Choosing operators to bound an observable: 6 electrons in 5 orbitals of borinic acid with its H3–B–O–H5 dihedral at 180°

Borinic acid (BH₃O, SMILES BO), with its H3–B–O–H5 dihedral at 180°. Bond lengths in Å: B–O 1.33; B–H3 1.17. We keep 6 electrons in 5 atom-centred combinations of RHF/def2-SVP orbitals, and freeze the other 10. They are 1 = sp(B→O), 2 = sp(O→B), 3 = sp(B→H3), 4 = s(H3), 5 = p(O).

Let a_p and b_p remove an up and a down electron from orbital p, and E_pq = a_p†a_q + b_p†b_q. Then H = Σ h_pq E_pq + ½ Σ (pq|rs) (E_pq E_rs − δ_qr E_ps) is defined by these rounded integrals, with h_pq = h_qp and (pq|rs) = (qp|rs) = (rs|pq). Any others are set to zero. That can drop small repulsion integrals. With that and the rounding, this H is only a model of the active space. Energies are in millihartree.
h11 = −2394, h22 = −3717, h33 = −2235, h44 = −1925, h55 = −3045, h12 = −609, h13 = −147, h14 = −59, h23 = 29, h24 = −46, h34 = −372
(11|11) = 576, (11|22) = 529, (11|33) = 503, (11|44) = 338, (11|55) = 435, (22|22) = 1095, (22|33) = 387, (22|44) = 274, (22|55) = 748, (33|33) = 647, (33|44) = 469, (33|55) = 338, (44|44) = 822, (44|55) = 249, (55|55) = 687
(12|12) = 20, (13|13) = 50, (14|14) = 7, (15|15) = 26, (23|23) = 5, (25|25) = 86, (34|34) = 13, (35|35) = 6
(11|12) = 43, (11|13) = 18, (11|14) = 12, (11|23) = −4, (11|34) = −13, (22|12) = 19, (22|13) = 30, (22|14) = 14, (22|23) = −41, (22|24) = 4, (22|34) = −16, (33|12) = 13, (33|13) = 17, (33|14) = −4, (33|23) = 10, (33|34) = 12, (44|13) = 18, (44|14) = −36, (44|23) = 6, (44|24) = 3, (44|34) = 15, (55|12) = 10, (55|13) = 22, (55|14) = 12, (55|23) = −26, (55|24) = 2, (55|34) = −12
(12|13) = 7, (12|14) = 2, (12|34) = −2, (13|14) = −4, (13|23) = −5, (13|34) = 4, (14|34) = −2, (15|25) = 18, (15|35) = 6

E₀ is the lowest energy of this finite-basis H for 6 electrons with total spin 0. ⟨H⟩ is linear in the moments γ_pq = ⟨E_pq⟩ and Γ(pq|rs) = ⟨E_pq E_rs⟩ − δ_qr γ_ps, the spin-free one- and two-electron reduced density matrices (RDMs). As H is real, we can take the state to be real, with γ_pq = γ_qp and Γ(pq|rs) = Γ(rs|pq) = Γ(qp|sr). Minimizing ⟨H⟩ over all values of the moments that meet a chosen set of necessary conditions is a semidefinite program, and gives a lower bound (the variational 2-RDM method, or bootstrap).

Our operators are the excitations E_pq, the triplet excitations M_pq = √6 b_p†a_q, the singlet pairs S_pq = b_q a_p + b_p a_q, the triplet pairs T_pq = √6 a_q a_p, the hole pairs S† and T†, and c_p = √2 a_p and c†. The square roots only clear fractions. Averaging a state over all directions of its spin leaves γ and Γ unchanged, so we always do so, for trial states too. Then γ and Γ determine the averages of our operators' products. Normal ordering gives
⟨E_pq†E_rs⟩ = δ_pr γ_qs + Γ(qp|rs)
⟨M_pq†M_rs⟩ = 3δ_pr γ_qs − Γ(qp|rs) − 2Γ(qs|rp)
⟨S_pq†S_rs⟩ = Γ(pr|qs) + Γ(ps|qr)

The N-representability conditions that we impose are:
- Sum rules, two for the number of electrons and one for the total spin: Σ γ_pp = 6, Σ_r Γ(pq|rr) = 5γ_pq and Σ_r Γ(pr|rq) = −γ_pq.
- Box bounds: 0 ≤ γ_pp ≤ 2, 0 ≤ Γ(pp|qq) ≤ 4, and any other γ is within ±1 and Γ within ±2.
- ⟨A†A⟩ ≥ 0 for each single operator A above.
- The square O†O has ⟨O†O⟩ ≥ 0 for every real combination O of the operators in a chosen basis, so that their moment matrix ⟨A†B⟩ is positive semidefinite. It has a block for each type of operator, and the constant 1 counts as type E. Complete blocks give the P (S, T), Q (S†, T†) and G (E, M) conditions.

This H is small enough to diagonalize, so we do that first. To make a trial state, we take the main kets of the exact lowest state, and optimize and round their amplitudes. This trial state, which we don't normalize, gives an upper bound. In its kets, pq creates the singlet pair a_p†b_q† + a_q†b_p†, and pp creates a_p†b_p†.
ψ = 100|22 34 55⟩ + 88|22 44 55⟩ + 83|22 33 55⟩ + 68|12 34 55⟩ + 60|12 44 55⟩ + 55|12 33 55⟩ + 35|11 34 55⟩ + 32|11 44 55⟩ + 28|11 33 55⟩ − 2|11 22 34⟩ − 2|11 22 44⟩ − 2|11 22 55⟩ − 2|13 22 55⟩ − |11 22 33⟩ − |11 24 55⟩ + |13 24 55⟩ − |13 44 55⟩ − |23 44 55⟩
Its energy is U ≈ −11590.962, and its correlation energy, counted from the determinant of its most occupied natural orbitals, is 18.7. The orbitals hold 0.57, 1.43, 0.97, 1.03 and 2.00 electrons. By the gap we mean U minus the lower bound, and by a gain or loss a rise or fall of the lower bound. We also solve with complete blocks beforehand, and use that bound and E₀ to judge our progress and decide when to stop.

We want to bound X = γ22 − Γ(22|22) in the lowest state with this number and spin. It is the probability that orbital 2 holds exactly one electron, and is 0.447 in ψ. That lowest state has ⟨H⟩ ≤ U, so we add that to the conditions, and find the least and the greatest X that they allow. We start from 25 operators, and add 6 by a greedy search for the energy's bound. That gives this basis:
Complete blocks: S†, T†
Block S: S11, S13, S14, S33, S34, S44

We first find the interval that complete blocks allow, so that we can stop if ours gets nearly as narrow. At each step we look for single operators or groups of up to three that would rule out the solution at either end, and shortlist them by cheap estimates that use ψ. We try each candidate by solving for both ends again, and keep the one that narrows the interval most per operator. Those that we show or work through are picked afterwards: the winner, the best for each end and for the energy, and a sample that favours the better ones. We give each with the lowest eigenvalue that its block would have at each end's solution, and with what it would gain for the energy's own lower bound. The ends are rounded outwards, and their rises and falls follow from the rounded ends. Choices are made before rounding, and ties or very near ties are broken arbitrarily. Gains, losses and computed bounds follow from the rounded gaps, so a very small gain or loss shows as zero. Moments, matrix entries, weights and other diagnostics are each rounded from unrounded values, so they can disagree in the last digits, or show as zero when small. Numbers are computed in floating point unless they are called proved. Proved bounds are also rounded outwards, and the proof rounds U up. By the minimizer we mean the optimal moments, taken near their analytic centre if they aren't unique.

Step 1. Now 0.390 ≤ X ≤ 0.558, and the gap is 10.01. We try 13 candidates, and show 7.
The solution with the greatest X has γ22 = 1.348 (1.43 in ψ), Γ(11|22) = 0.548 (0.45 in ψ), Γ(12|21) = 0.55, Γ(12|22) = 0.684 and Γ(22|22) = 0.791. For O = M22 + 0.8 M12,
⟨O†O⟩ = [3γ22 − 3Γ(22|22)] + 0.64[3γ22 − 2Γ(11|22) − Γ(12|21)] − 4.8Γ(12|22) = 1.671 + 1.535 − 3.283 = −0.077, against 0.048 in ψ.
add | eigenvalue at the least X | at the greatest | rise of the least X | fall of the greatest | gain for the energy
M11, M12, M21 | −0.032 | −0.059 | 0.007 | 0.036 | 2.31
M11, M12, M22 | −0.023 | −0.070 | 0.009 | 0.035 | 2.55
M12, M22 | 0.0003 | −0.050 | 0.000 | 0.034 | 1.76
M33, M43 | −0.017 | −0.015 | 0.008 | 0.002 | 1.20
S12 | −0.034 | −0.10 | 0.002 | 0.009 | 0.56
S23 | −0.034 | −0.016 | 0.010 | 0.002 | 0.45
S24 | −0.014 | −0.016 | 0.006 | 0.008 | 0.27
We keep M12 and M22.

Step 2. Now 0.3909 ≤ X ≤ 0.5233, and the gap is 8.25. We try 24 candidates, and show 7.
The solution with the greatest X has γ22 = 1.36 (1.43 in ψ). For A = M22, B = M12 and C = M31,
⟨A†A⟩ = 3γ22 − 3Γ(22|22) = 1.5697
⟨A†B⟩ = −3Γ(12|22) = −1.9939, ⟨B†B⟩ = 3γ22 − 2Γ(11|22) − Γ(12|21) = 2.5328
⟨A†C⟩ = −2Γ(12|23) − Γ(13|22) = 0.080, ⟨B†C⟩ = −3Γ(12|13) = −0.038, ⟨C†C⟩ = 3γ11 − 2Γ(11|33) − Γ(13|31) = 1.22
So O = A + 0.79B − 0.04C has ⟨O†O⟩ = −0.0020, against 0.041 in ψ.
add | at the least | at the greatest | rise | fall | energy
M11 | −0.023 | −0.012 | 0.0087 | 0.0008 | 0.79
M11, M33, M44 | −0.042 | −0.013 | 0.0087 | 0.0009 | 0.81
M21, M23, M24 | −0.053 | −0.044 | 0.0073 | 0.0050 | 1.19
M31 | 0.0001 | −0.0013 | 0.0000 | 0.0004 | 0.08
S12, S22, S23 | −0.054 | −0.18 | 0.0136 | 0.0099 | 2.17
S22 | −0.037 | −0.037 | 0.0037 | 0.0048 | 1.04
S23 | −0.034 | −0.11 | 0.0095 | 0.0023 | 1.06
We keep S23, which takes a singlet pair from sp(O→B) and sp(B→H3).

Step 3. Now 0.4004 ≤ X ≤ 0.5210, and the gap is 7.19. We try 21 candidates, and show 5.
The solution with the greatest X has Γ(11|33) = 0.45 (0.55 in ψ) and Γ(11|13) = 0.020 (0.001 in ψ; coefficient 36 in ⟨H⟩, counting every term with this moment). For A = S13, B = S11, C = S23 and D = S22,
⟨A†A⟩ = Γ(11|33) + Γ(13|31) = 0.231
⟨A†B⟩ = 2Γ(11|13) = 0.039, ⟨B†B⟩ = 2Γ(11|11) = 0.263
⟨A†C⟩ = Γ(12|33) + Γ(13|32) = 0.408, ⟨B†C⟩ = 2Γ(12|13) = 0.015, ⟨C†C⟩ = Γ(22|33) + Γ(23|32) = 0.74
⟨A†D⟩ = 2Γ(12|32) = −0.024, ⟨B†D⟩ = 2Γ(12|12) = 0.633, ⟨C†D⟩ = 2Γ(22|23) = 0.05, ⟨D†D⟩ = 2Γ(22|22) = 1.68
So O = A − 0.8B − 0.5C + 0.3D has ⟨O†O⟩ = −0.056, against 0.013 in ψ.
add | at the least | at the greatest | rise | fall | energy
M11, M24 | −0.011 | −0.032 | 0.0010 | 0.0021 | 0.36
M14 | −0.00011 | −0.0042 | 0.0001 | 0.0014 | 0.10
S12 | −0.025 | −0.087 | 0.0010 | 0.0039 | 0.54
S22 | −0.026 | −0.042 | 0.0029 | 0.0045 | 0.74
S24 | −0.042 | −0.062 | 0.0025 | 0.0033 | 0.58
We keep S22, which takes a singlet pair from sp(O→B).

Step 4. Now 0.4033 ≤ X ≤ 0.5165, and the gap is 6.45. We try 22 candidates, and show 9.
The solution with the greatest X has Γ(22|22) = 0.85 (0.98 in ψ) and Γ(22|33) = 1.48 (1.39 in ψ). For A = E21, B = E22 and C = E33,
⟨A†A⟩ = γ11 + Γ(12|21) = 1.14
⟨A†B⟩ = γ12 + Γ(12|22) = 1.577, ⟨B†B⟩ = γ22 + Γ(22|22) = 2.22
⟨A†C⟩ = Γ(12|33) = 0.81, ⟨B†C⟩ = Γ(22|33) = 1.48, ⟨C†C⟩ = γ33 + Γ(33|33) = 1.33
So O = A − B + 0.5C has ⟨O†O⟩ = −0.13, against 0.13 in ψ.
add | at the least | at the greatest | rise | fall | energy
E11, E43, E44 | 0.0057 | −0.028 | 0.0000 | 0.0034 | 0.42
E21, E22, E33 | −0.0094 | −0.062 | 0.0039 | 0.0110 | 1.66
E23, E31, E32 | −0.0029 | −0.0062 | 0.0005 | 0.0006 | 0.26
M21 | −0.00047 | −0.0018 | 0.0002 | 0.0009 | 0.04
M23, M31, M32 | −0.0065 | −0.022 | 0.0006 | 0.0020 | 0.24
M24 | −0.00032 | −0.0012 | 0.0001 | 0.0010 | 0.11
M32 | −0.000065 | −0.000025 | 0.0000 | 0.0000 | 0.00
M43 | −0.000022 | −0.00021 | 0.0000 | 0.0002 | 0.02
S12 | −0.053 | −0.10 | 0.0012 | 0.0031 | 0.37
We keep E21, E22 and E33.

Step 5. Now 0.4072 ≤ X ≤ 0.5055, and the gap is 4.79. We try 25 candidates, and show 9.
The solution with the greatest X has γ22 = 1.37 (1.43 in ψ) and Γ(11|22) = 0.51 (0.45 in ψ). For A = M11 and B = M12,
⟨A†A⟩ = 3γ11 − 3Γ(11|11) = 1.509
⟨A†B⟩ = 3γ12 − 3Γ(11|12) = 1.991, ⟨B†B⟩ = 3γ22 − 2Γ(11|22) − Γ(12|21) = 2.602
So O = A − 0.76B has ⟨O†O⟩ = −0.014, against 0.023 in ψ.
add | at the least | at the greatest | rise | fall | energy
E12, E43 | −0.0057 | −0.017 | 0.0014 | 0.0058 | 0.71
E24, E41, E42 | −0.0035 | −0.0033 | 0.0007 | 0.0004 | 0.05
E31, E41, E42 | −0.0038 | −0.0012 | 0.0005 | 0.0001 | 0.01
E34, E43, E44 | −0.012 | −0.027 | 0.0038 | 0.0058 | 1.02
E55 | −0.000039 | −0.0021 | 0.0001 | 0.0010 | 0.10
M11 | −0.0045 | −0.011 | 0.0018 | 0.0017 | 0.53
M13 | −0.00025 | −0.0021 | 0.0002 | 0.0012 | 0.11
S12 | −0.067 | −0.13 | 0.0015 | 0.0026 | 0.36
S24 | −0.0043 | −0.0069 | 0.0011 | 0.0005 | 0.20
We keep S12, which takes a singlet pair from sp(B→O) and sp(O→B).

Step 6. Now 0.4087 ≤ X ≤ 0.5029, and the gap is 4.43. We try 24 candidates, and show 7.
The solution with the greatest X has Γ(33|44) = 0.597 (0.578 in ψ) and Γ(34|43) = 0.594 (0.578 in ψ; coefficient 13 in ⟨H⟩). For A = M43, B = M33 and C = M21,
⟨A†A⟩ = 3γ33 − 2Γ(33|44) − Γ(34|43) = 1.109
⟨A†B⟩ = −3Γ(33|34) = −1.413, ⟨B†B⟩ = 3γ33 − 3Γ(33|33) = 1.778
⟨A†C⟩ = −Γ(12|43) − 2Γ(13|42) = −0.05, ⟨B†C⟩ = −Γ(12|33) − 2Γ(13|32) = 0.01, ⟨C†C⟩ = 3γ11 − 2Γ(11|22) − Γ(12|21) = 0.36
So O = A + 0.8B + 0.1C has ⟨O†O⟩ = −0.019, against 0.0043 in ψ.
add | at the least | at the greatest | rise | fall | energy
E11, E12 | −0.0054 | −0.013 | 0.0050 | 0.0074 | 1.03
E13 | −0.00038 | −0.0012 | 0.0002 | 0.0005 | 0.07
E34 | −0.0025 | −0.012 | 0.0008 | 0.0028 | 0.39
E34, E43, E44 | −0.012 | −0.029 | 0.0057 | 0.0111 | 1.60
E43 | −0.00062 | −0.0062 | 0.0005 | 0.0028 | 0.31
M21, M33, M43 | −0.0073 | −0.028 | 0.0039 | 0.0092 | 1.32
M23 | −0.00028 | −0.00094 | 0.0002 | 0.0010 | 0.11
We keep E11 and E12.

Step 7. Now 0.4137 ≤ X ≤ 0.4955, and the gap is 3.40. We try 24 candidates, and show 8.
The solution with the least X has this moment matrix. For A = M43 and B = M34,
⟨A†A⟩ = 3γ33 − 2Γ(33|44) − Γ(34|43) = 1.1665
⟨A†B⟩ = −3Γ(34|34) = −1.2611, ⟨B†B⟩ = 3γ44 − 2Γ(33|44) − Γ(34|43) = 1.355
So O = A + 0.9B has ⟨O†O⟩ = −0.0059, against 0.0022 in ψ.
add | at the least | at the greatest | rise | fall | energy
E13 | −0.00044 | −0.0010 | 0.0006 | 0.0007 | 0.11
E23 | −0.00043 | −0.00085 | 0.0006 | 0.0007 | 0.11
M11, M33, M44 | −0.0089 | −0.019 | 0.0026 | 0.0083 | 0.95
M21 | −0.00053 | −0.0064 | 0.0000 | 0.0016 | 0.10
M21, M43, M44 | −0.010 | −0.034 | 0.0031 | 0.0138 | 1.41
M33 | −0.00012 | −0.0012 | 0.0000 | 0.0012 | 0.04
M34, M43 | −0.0063 | −0.010 | 0.0024 | 0.0075 | 0.89
M34, M44 | −0.0045 | −0.013 | 0.0045 | 0.0132 | 1.47
We keep M34 and M44.

Step 8. Now 0.4182 ≤ X ≤ 0.4823, and the gap is 1.932. We try 25 candidates, and show 7.
The solution with the greatest X has Γ(12|43) = 0.925 (0.891 in ψ; coefficient −4 in ⟨H⟩) and Γ(13|42) = −0.427 (−0.441 in ψ; coefficient 0 in ⟨H⟩). For A = M43, B = M44 and C = M21,
⟨A†A⟩ = 3γ33 − 2Γ(33|44) − Γ(34|43) = 1.158
⟨A†B⟩ = 3γ34 − 3Γ(34|44) = 1.4190, ⟨B†B⟩ = 3γ44 − 3Γ(44|44) = 1.737
⟨A†C⟩ = −Γ(12|43) − 2Γ(13|42) = −0.072, ⟨B†C⟩ = −Γ(12|44) − 2Γ(14|42) = −0.021, ⟨C†C⟩ = 3γ11 − 2Γ(11|22) − Γ(12|21) = 0.36
So O = A − 0.8B + 0.2C has ⟨O†O⟩ = −0.0084, against 0.014 in ψ.
add | at the least | at the greatest | rise | fall | energy
E13 | −0.00035 | −0.00046 | 0.0008 | 0.0007 | 0.092
E34 | −0.0011 | −0.00053 | 0.0002 | 0.0001 | 0.020
E43 | −0.0015 | −0.0027 | 0.0005 | 0.0013 | 0.098
M11, M21, M43 | −0.011 | −0.022 | 0.0016 | 0.0055 | 0.381
M13 | −0.00043 | −0.00049 | 0.0002 | 0.0005 | 0.037
M21, M43 | −0.010 | −0.021 | 0.0015 | 0.0048 | 0.351
M43 | −0.0031 | −0.0026 | 0.0002 | 0.0005 | 0.043
We keep M21 and M43.

Step 9. Now 0.4197 ≤ X ≤ 0.4775, and the gap is 1.581. We try 25 candidates, and show 7.
The solution with the least X has γ11 = 0.535 (0.569 in ψ) and Γ(22|22) = 1.05 (0.98 in ψ). For A = M21, B = M22, C = M24 and D = M31,
⟨A†A⟩ = 3γ11 − 2Γ(11|22) − Γ(12|21) = 0.34368
⟨A†B⟩ = 3γ12 − 3Γ(12|22) = 0.65689, ⟨B†B⟩ = 3γ22 − 3Γ(22|22) = 1.2592
⟨A†C⟩ = 3γ14 − Γ(12|24) − 2Γ(14|22) = 0.0321, ⟨B†C⟩ = 3γ24 − 3Γ(22|24) = 0.004, ⟨C†C⟩ = 3γ44 − 2Γ(22|44) − Γ(24|42) = 0.86
⟨A†D⟩ = −2Γ(11|23) − Γ(12|31) = 0.0290, ⟨B†D⟩ = −2Γ(12|23) − Γ(13|22) = 0.014, ⟨C†D⟩ = −Γ(13|24) − 2Γ(14|23) = −0.03, ⟨D†D⟩ = 3γ11 − 2Γ(11|33) − Γ(13|31) = 0.87
So O = A − 0.52B − 0.04C − 0.03D has ⟨O†O⟩ = −0.00062, against 0.0019 in ψ.
add | at the least | at the greatest | rise | fall | energy
E14 | −0.00035 | −0.00051 | 0.0009 | 0.0009 | 0.108
E23 | −0.00036 | −0.00050 | 0.0010 | 0.0010 | 0.109
M13, M31 | −0.0016 | −0.0019 | 0.0009 | 0.0014 | 0.152
M24, M31 | −0.0017 | −0.0021 | 0.0009 | 0.0013 | 0.153
M41 | −0.00052 | −0.00080 | 0.0002 | 0.0005 | 0.061
M42 | −0.00043 | −0.00094 | 0.0002 | 0.0006 | 0.056
S55 | −0.00094 | −0.00085 | 0.0008 | 0.0009 | 0.109
We keep E23, which moves an electron from sp(B→H3) to sp(O→B).

Step 10. Now 0.4207 ≤ X ≤ 0.4765, and the gap is 1.472. We try 24 candidates, and show 8.
The solution with the greatest X has this moment matrix. For A = M34, B = M44, C = M31 and D = M22,
⟨A†A⟩ = 3γ44 − 2Γ(33|44) − Γ(34|43) = 1.36546
⟨A†B⟩ = −3Γ(34|44) = −1.53916, ⟨B†B⟩ = 3γ44 − 3Γ(44|44) = 1.7367
⟨A†C⟩ = 3γ14 − Γ(13|34) − 2Γ(14|33) = 0.024, ⟨B†C⟩ = −Γ(13|44) − 2Γ(14|43) = 0.015, ⟨C†C⟩ = 3γ11 − 2Γ(11|33) − Γ(13|31) = 0.98
⟨A†D⟩ = −Γ(22|34) − 2Γ(23|42) = −0.002, ⟨B†D⟩ = −Γ(22|44) − 2Γ(24|42) = 0.053, ⟨C†D⟩ = −2Γ(12|23) − Γ(13|22) = 0.00, ⟨D†D⟩ = 3γ22 − 3Γ(22|22) = 1.43
So O = A + 0.9B − 0.04C − 0.03D has ⟨O†O⟩ = −0.0012, against 0.0024 in ψ.
add | at the least | at the greatest | rise | fall | energy
E31 | −0.00015 | −0.00013 | 0.0005 | 0.0004 | 0.052
E41 | −0.00022 | −0.00023 | 0.0007 | 0.0007 | 0.086
E44 | −0.00011 | −0.00045 | 0.0002 | 0.0014 | 0.086
M11 | −0.0013 | −0.0040 | 0.0002 | 0.0013 | 0.083
M11, M31, M42 | −0.0021 | −0.0047 | 0.0018 | 0.0028 | 0.263
M24 | −0.00033 | −0.00041 | 0.0001 | 0.0003 | 0.029
M31 | −0.00072 | −0.0012 | 0.0007 | 0.0011 | 0.113
M33 | −0.00086 | −0.0027 | 0.0004 | 0.0010 | 0.071
We keep M31, which moves an electron from sp(B→O) to sp(B→H3) and flips its spin.

Step 11. Now 0.4214 ≤ X ≤ 0.4754, and the gap is 1.359. We try 22 candidates, and show 7.
The solution with the greatest X has γ22 = 1.404 (1.432 in ψ) and γ12 = 0.903 (0.896 in ψ; coefficient −1218 in ⟨H⟩). For A = M11 and B = M12,
⟨A†A⟩ = 3γ11 − 3Γ(11|11) = 1.4201
⟨A†B⟩ = 3γ12 − 3Γ(11|12) = 1.9913, ⟨B†B⟩ = 3γ22 − 2Γ(11|22) − Γ(12|21) = 2.7847
So O = A − 0.7B has ⟨O†O⟩ = −0.0032, against 0.0028 in ψ.
add | at the least | at the greatest | rise | fall | energy
E44 | −0.00015 | −0.00044 | 0.0003 | 0.0014 | 0.097
M11 | −0.0012 | −0.0043 | 0.0005 | 0.0015 | 0.110
M11, M13, M33 | −0.0018 | −0.0080 | 0.0013 | 0.0022 | 0.175
M11, M33, M41 | −0.0016 | −0.0080 | 0.0009 | 0.0018 | 0.143
M24 | −0.00037 | −0.00031 | 0.0002 | 0.0001 | 0.020
M24, M32 | −0.0016 | −0.0010 | 0.0004 | 0.0003 | 0.038
S55 | −0.00086 | −0.00069 | 0.0009 | 0.0009 | 0.091
We keep M11, which flips the spin in sp(B→O).

Step 12. Now 0.4219 ≤ X ≤ 0.4739, and the gap is 1.249. We try 23 candidates, and show 5.
add | at the least | at the greatest | rise | fall | energy
E41 | −0.00023 | −0.00016 | 0.0009 | 0.0005 | 0.066
M13 | −0.00075 | −0.00082 | 0.0006 | 0.0005 | 0.054
M14, M24 | −0.0010 | −0.0021 | 0.0009 | 0.0007 | 0.073
M24 | −0.00068 | −0.00071 | 0.0005 | 0.0004 | 0.041
M42 | −0.00072 | −0.00050 | 0.0006 | 0.0002 | 0.040
We keep E41, which moves an electron from sp(B→O) to s(H3).

Step 13. Now 0.4228 ≤ X ≤ 0.4734, and the gap is 1.183. We try 19 candidates, and show 8.
The solution with the greatest X has γ22 = 1.406 (1.432 in ψ) and γ12 = 0.902 (0.896 in ψ; coefficient −1218 in ⟨H⟩). For A = M11, B = M12, C = M13 and D = M34,
⟨A†A⟩ = 3γ11 − 3Γ(11|11) = 1.41927
⟨A†B⟩ = 3γ12 − 3Γ(11|12) = 1.99173, ⟨B†B⟩ = 3γ22 − 2Γ(11|22) − Γ(12|21) = 2.79698
⟨A†C⟩ = 3γ13 − 3Γ(11|13) = −0.026, ⟨B†C⟩ = 3γ23 − 2Γ(11|23) − Γ(12|31) = 0.021, ⟨C†C⟩ = 3γ33 − 2Γ(11|33) − Γ(13|31) = 2.08
⟨A†D⟩ = −Γ(11|34) − 2Γ(13|41) = 0.002, ⟨B†D⟩ = −Γ(12|43) − 2Γ(13|42) = −0.042, ⟨C†D⟩ = −3Γ(13|43) = −0.01, ⟨D†D⟩ = 3γ44 − 2Γ(33|44) − Γ(34|43) = 1.37
So O = A − 0.71B + 0.02C − 0.02D has ⟨O†O⟩ = −0.00055, against 0.0049 in ψ.
add | at the least | at the greatest | rise | fall | energy
E31, E42 | −0.0022 | −0.0038 | 0.0002 | 0.0003 | 0.018
E44 | −0.000085 | −0.00015 | 0.0002 | 0.0005 | 0.029
M13 | −0.00063 | −0.00075 | 0.0005 | 0.0005 | 0.046
M13, M14 | −0.0014 | −0.0034 | 0.0006 | 0.0007 | 0.057
M13, M14, M32 | −0.0029 | −0.0056 | 0.0010 | 0.0013 | 0.102
M33 | −0.00054 | −0.00049 | 0.0002 | 0.0001 | 0.005
S24 | −0.0022 | −0.0043 | 0.0003 | 0.0002 | 0.020
S55 | −0.00075 | −0.00059 | 0.0005 | 0.0006 | 0.045
We keep S55, which takes a singlet pair from p(O).

Step 14. Now 0.4233 ≤ X ≤ 0.4728, and the gap is 1.138. We try 22 candidates, and show 8.
The solution with the greatest X has γ22 = 1.407 (1.432 in ψ) and γ12 = 0.902 (0.896 in ψ; coefficient −1218 in ⟨H⟩). For A = M11, B = M12, C = M13 and D = M34,
⟨A†A⟩ = 3γ11 − 3Γ(11|11) = 1.41753
⟨A†B⟩ = 3γ12 − 3Γ(11|12) = 1.99176, ⟨B†B⟩ = 3γ22 − 2Γ(11|22) − Γ(12|21) = 2.80056
⟨A†C⟩ = 3γ13 − 3Γ(11|13) = −0.0258, ⟨B†C⟩ = 3γ23 − 2Γ(11|23) − Γ(12|31) = 0.020, ⟨C†C⟩ = 3γ33 − 2Γ(11|33) − Γ(13|31) = 2.08
⟨A†D⟩ = −Γ(11|34) − 2Γ(13|41) = 0.0018, ⟨B†D⟩ = −Γ(12|43) − 2Γ(13|42) = −0.041, ⟨C†D⟩ = −3Γ(13|43) = −0.01, ⟨D†D⟩ = 3γ44 − 2Γ(33|44) − Γ(34|43) = 1.37
So O = A − 0.71B + 0.02C − 0.02D has ⟨O†O⟩ = −0.00046, against 0.0049 in ψ.
add | at the least | at the greatest | rise | fall | energy
E13, E24, E42 | −0.0028 | −0.0044 | 0.0006 | 0.0006 | 0.049
E14 | −0.000024 | −0.00010 | 0.0000 | 0.0001 | 0.005
E34 | −0.00010 | −0.000030 | 0.0000 | 0.0000 | 0.001
E44 | −0.000045 | −0.00012 | 0.0001 | 0.0004 | 0.024
M13 | −0.00051 | −0.00065 | 0.0004 | 0.0004 | 0.041
M23 | −0.00048 | −0.00063 | 0.0004 | 0.0004 | 0.036
M42 | −0.00057 | −0.00052 | 0.0005 | 0.0002 | 0.030
S24 | −0.0023 | −0.0030 | 0.0004 | 0.0002 | 0.024
We keep M13, which moves an electron from sp(B→H3) to sp(B→O) and flips its spin.

Step 15. Now 0.4237 ≤ X ≤ 0.4724, and the gap is 1.097. We try 21 candidates, and show 10.
The solution with the least X has Γ(24|42) = −0.768 (−0.742 in ψ; coefficient 0 in ⟨H⟩). For A = E24, B = E13 and C = E42,
⟨A†A⟩ = γ44 + Γ(24|42) = 0.2635
⟨A†B⟩ = Γ(13|42) = −0.4277, ⟨B†B⟩ = γ33 + Γ(13|31) = 0.6913
⟨A†C⟩ = Γ(24|24) = −0.01, ⟨B†C⟩ = Γ(13|24) = 0.01, ⟨C†C⟩ = γ22 + Γ(24|42) = 0.69
So O = A + 0.62B + 0.002C has ⟨O†O⟩ = −0.0011, against 0.0088 in ψ.
add | at the least | at the greatest | rise | fall | energy
E13, E24 | −0.0022 | −0.0044 | 0.0003 | 0.0006 | 0.036
E13, E24, E42 | −0.0026 | −0.0046 | 0.0005 | 0.0007 | 0.047
E14 | −0.000033 | −0.00012 | 0.0000 | 0.0002 | 0.007
E43 | −0.00030 | −0.000075 | 0.0001 | 0.0001 | 0.005
E44 | −0.000019 | −0.000086 | 0.0000 | 0.0003 | 0.011
M24 | −0.00011 | −0.00019 | 0.0000 | 0.0001 | 0.005
M32 | −0.0012 | −0.0012 | 0.0003 | 0.0005 | 0.037
M33 | −0.00047 | −0.00030 | 0.0001 | 0.0002 | 0.009
M41 | −0.00037 | −0.00061 | 0.0002 | 0.0003 | 0.025
M42 | −0.00047 | −0.00063 | 0.0004 | 0.0003 | 0.027
We keep M32, which moves an electron from sp(O→B) to sp(B→H3) and flips its spin.

We have added 21 operators. We stop here to keep the program small. A greedy search for the energy's bound, in which we allow larger groups, would have added E11, E12, E21, E22, E33, E34, E43, E44, M11, M12, M13, M21, M22, M33, M34, M41, M43, S12, S22, S23 and S55 instead.
basis | least X | greatest X | energy's gap
chosen for X | 0.424 | 0.472 | 1.060
chosen for the energy | 0.422 | 0.473 | 1.130
complete | 0.431 | 0.465 | 0.532

For a proof, we bound H + fX from below with our basis, where 1/|f| is about the multiplier of the energy condition at each end. The certificates, rounded to rational numbers and verified in exact arithmetic, prove that in every state with this number and spin:
⟨H⟩ + 89X ≥ −11553.22, so ⟨H⟩ ≤ −11590.96 gives X ≥ 0.424.
⟨H⟩ − 88X ≥ −11632.49, so ⟨H⟩ ≤ −11590.96 gives X ≤ 0.472.
So we have proved 0.424 ≤ X ≤ 0.472 in the lowest state of this H with this number and spin. The exact state from our earlier diagonalization has X ≈ 0.447.